A one-dimensional atom ABC with contact forces

The real line holds one particle A of mass 1 and charge −1, one particle B of mass 3 and charge 1 and a fixed centre C of charge 1. H = Σpᵢ²/2mᵢ + Σgᵢⱼδ(xᵢ − xⱼ) over three pairs (ħ = 1), with the charges' products g(AB) = −1, g(AC) = −1 and g(BC) = 1. Is ABC stable, and where is the bottom E of its spectrum?

Decimal bounds, including those on the margin of stability, are rounded outwards (lower ones down, upper ones up). Percentages come from the printed bounds.

A pair of reduced mass μ has the cusp exp(−κ|x|), with κ = −μg: κ(AB) = 1 × 3/4 = 3/4, κ(AC) = 1 × 1 = 1 and κ(BC) = −1 × 3 = −3. So AB is bound at −½ × 3/4 × 1 = −3/8 and AC is bound at −½ × 1 × 1 = −1/2.

Share each particle's kinetic energy equally among its attractive pairs (two for A, one for B), which then have reduced masses μ(AB) = 6/5 and μ(AC) = 2. Dropping the BC repulsion leaves E ≥ −Σμg²/2 = −8/5 = −1.6000.

Barta: E is at least the least Hψ/ψ of any positive ψ. The product ψ of the three cusps cancels every δ, and decays in each gap at the rate a = Σκ of the pairs spanning it. With vᵢ = −∂ᵢ ln ψ/mᵢ, the three orderings up to reflection have
ordering | a | v | Hψ/ψ = −Σ½mv²
ABC | 7/4, −2 | −7/4, 5/4, 0 | −49/32 − 75/32 = −31/8
ACB | 7/4, −9/4 | −7/4, 0, −3/4 | −49/32 − 27/32 = −19/8
BAC | −9/4, −2 | 3/4, −1/4, 0 | −27/32 − 1/32 = −7/8
The least value, in ABC, proves E ≥ −31/8 = −3.8750. The rate between B and AC is −9/4, so ψ is not normalizable and is no trial state.

The v need not be a gradient. Squaring ∂ᵢ + mᵢvᵢ proves E ≥ −max Σ½mv² whenever the separation speeds of two neighbours, before and after their exchange, add up to at least −2g: 2 for AB, 2 for AC and −2 for BC. The centre C keeps v = 0. The optimum rounds to this, with v reversed and negated in mirror images.
ordering | v | Σ½mv²
ABC | −1.28, 0.43, 0 | 1.09655
ACB | −1.48, 0, 0 | 1.0952
BAC | −0.81, −0.52, 0 | 1.11935
In ACB, for instance, AC has 1.48 + 0.52 = 2 with CAB and CB has 0 − 0.43 = −0.43 with ABC. Hence E ≥ −1.11935.

For an upper bound, let the rate in a gap depend freely on the two groups that it separates: a = 1.4 for A–BC, 0.35 for B–AC and 0.81 for C–AB.
ordering | probability | v | Σ½mv² | contacts Σga
ABC | 0.1367 | −1.4, 59/300, 0 | 1.038 | −1.4 + 0.81 = −0.59
ACB | 0.3164 | −1.4, 0, 7/60 | 1.000 | −1.4 + 0.35 = −1.05
BAC | 0.5469 | −7/60, −0.46, 0 | 0.1262 | −0.35 − 0.81 = −1.16
The unrounded entries give E ≤ −0.5197, and sums of 3, 8 and 24 such functions give −0.6177, −0.6622 and −0.6757 (0.71 s).

Against E ≤ −0.6757, relative gaps are 137% for shared kinetic energy, 473% for Barta and 63% for the unrounded v, whose bound is −1.1007 (40 ms). Dropping the BC repulsion lowers that to −1.163. Uncertified, the optimum's multipliers (and the trial state) give probability 0.206 (0.439) to BAC, 0.407 (0.339) to ACB and 0.387 (0.222) to ABC, while ⟨δ⟩ is 0.99 (0.59) for AB, 1.21 (0.89) for AC and under 0.01 (0.12) for BC.

Thresholds are −1/2 for B + AC, −3/8 for C + AB and 0 for A + BC. So ABC is stable, by at least 0.1757 and at most 0.6007, against B + AC.